7 repelling beads joined by 11 springs

Classical beads a to g move in three dimensions. Each of the springs ab, ad, ae, bc, bd, be, cd, cf, cg, de, fg has the energy r²/2, and each of the 21 pairs of beads adds 1/r³, r being their distance. Springs can cross. Enclose the lowest energy E₀.

Bounds are rounded outwards (lower ones down, upper ones up), the best c down, and energies in other dimensions up. Unless stated otherwise, gaps come from the printed bounds.

For any w > 0, 1/r³ ≥ m(w) − wr²/2 with m = (5/2)(w/3)^(3/5), and equality at w = 3/r⁵. Giving each pair a weight w leaves Σ m(w) plus a quadratic form in the positions, with the matrix Ω = L − L(w), where L is the springs' graph Laplacian and L(w) that of the weights. So Ω ⪰ 0 proves E₀ ≥ Σ m(w).

Equal weights. The degrees are 3, 4, 4, 4, 3, 2, 2, and det(λ − L) = λ(λ − 3)(λ − 4)(λ − 5)(λ³ − 10λ² + 27λ − 14). Its lowest nonzero root, 0.6766, must cover the eigenvalue 7w of L(w), so w = 0.09665 (rounded down) and E₀ ≥ 6.68.

Paths. There are 11, 6, 4 pairs at graph distances D = 1, 2, 3. Try w = c/D⁵. By Cauchy–Schwarz a pair's r² is at most D times the sum of r² along a shortest path, so it loads each spring there by c/D⁴, shared equally among such paths. The loads, divided by c, are
bc cd: 1 + 3/16 + 2/81 = 1.2122
cf cg: 1 + 2/16 + 2/81 = 1.1497
ab ad be de: 1 + (1/2)/16 + 1/81 = 1.0436
ae bd fg: 1
Loads up to 1 keep Ω ⪰ 0, so c ≈ 0.825. The unrounded c gives m ≈ 1.1522, 0.1440, 0.0427 and E₀ ≥ 13.70. Testing Ω directly allows c = 0.8596, for 14.05.

Free weights. E is convex in the Gram matrix of the beads, so its minimum in 6 dimensions is easy to find, and its unrounded distances give the best w, here rounded down.
pairs | D | r | w | m | r in 3D
ab ad be de | 1 | 1.269 | 0.91 | 1.22206 | 1.27
ae | 1 | 1.233 | 1.05 | 1.33162 | 1.23
bc cd | 1 | 1.326 | 0.731 | 1.07156 | 1.33
bd | 1 | 1.203 | 1.19 | 1.43547 | 1.20
cf cg | 1 | 1.294 | 0.828 | 1.15474 | 1.29
fg | 1 | 1.234 | 1.04 | 1.32400 | 1.23
ac ce | 2 | 2.203 | 0.0578 | 0.23379 | 2.20
bf bg df dg | 2 | 2.474 | 0.0323 | 0.16489 | 2.47
af ag ef eg | 3 | 3.366 | 0.00693 | 0.06548 | 3.25–3.48
Ω has the diagonal 0.058, 0.194, 0.766, 0.194, 0.058, 0.054, 0.054, and exact elimination finds only the positive pivots 0.06, 0.06, 0.127, 0.007, 0.0004, 0.007. So E₀ ≥ 14.820. Weights of 14 digits (<0.01 s) give 14.83325, and with the best of 150 descents in 3D,
14.83325 ≤ E₀ ≤ 14.83415.

Relative to the upper bound, the gap is 55% with equal weights, 7.6% with paths, 5.3% with the best c and 0.0061% with free weights. The relaxed optimum spans 4 dimensions (numerically), with Σx² = 11.7, 0.762, 0.760, 0.723 along its principal axes. The trial has Σx² = 11.7, 1.52, 0.723. Of the gap, from unrounded values, under 0.1% is the quadratic form Ω, and the tangents lose over 99.9%, led by the row of af (99.9%). The best energies found in 1D (21.3560) and in 2D (15.3756) obey the same bound.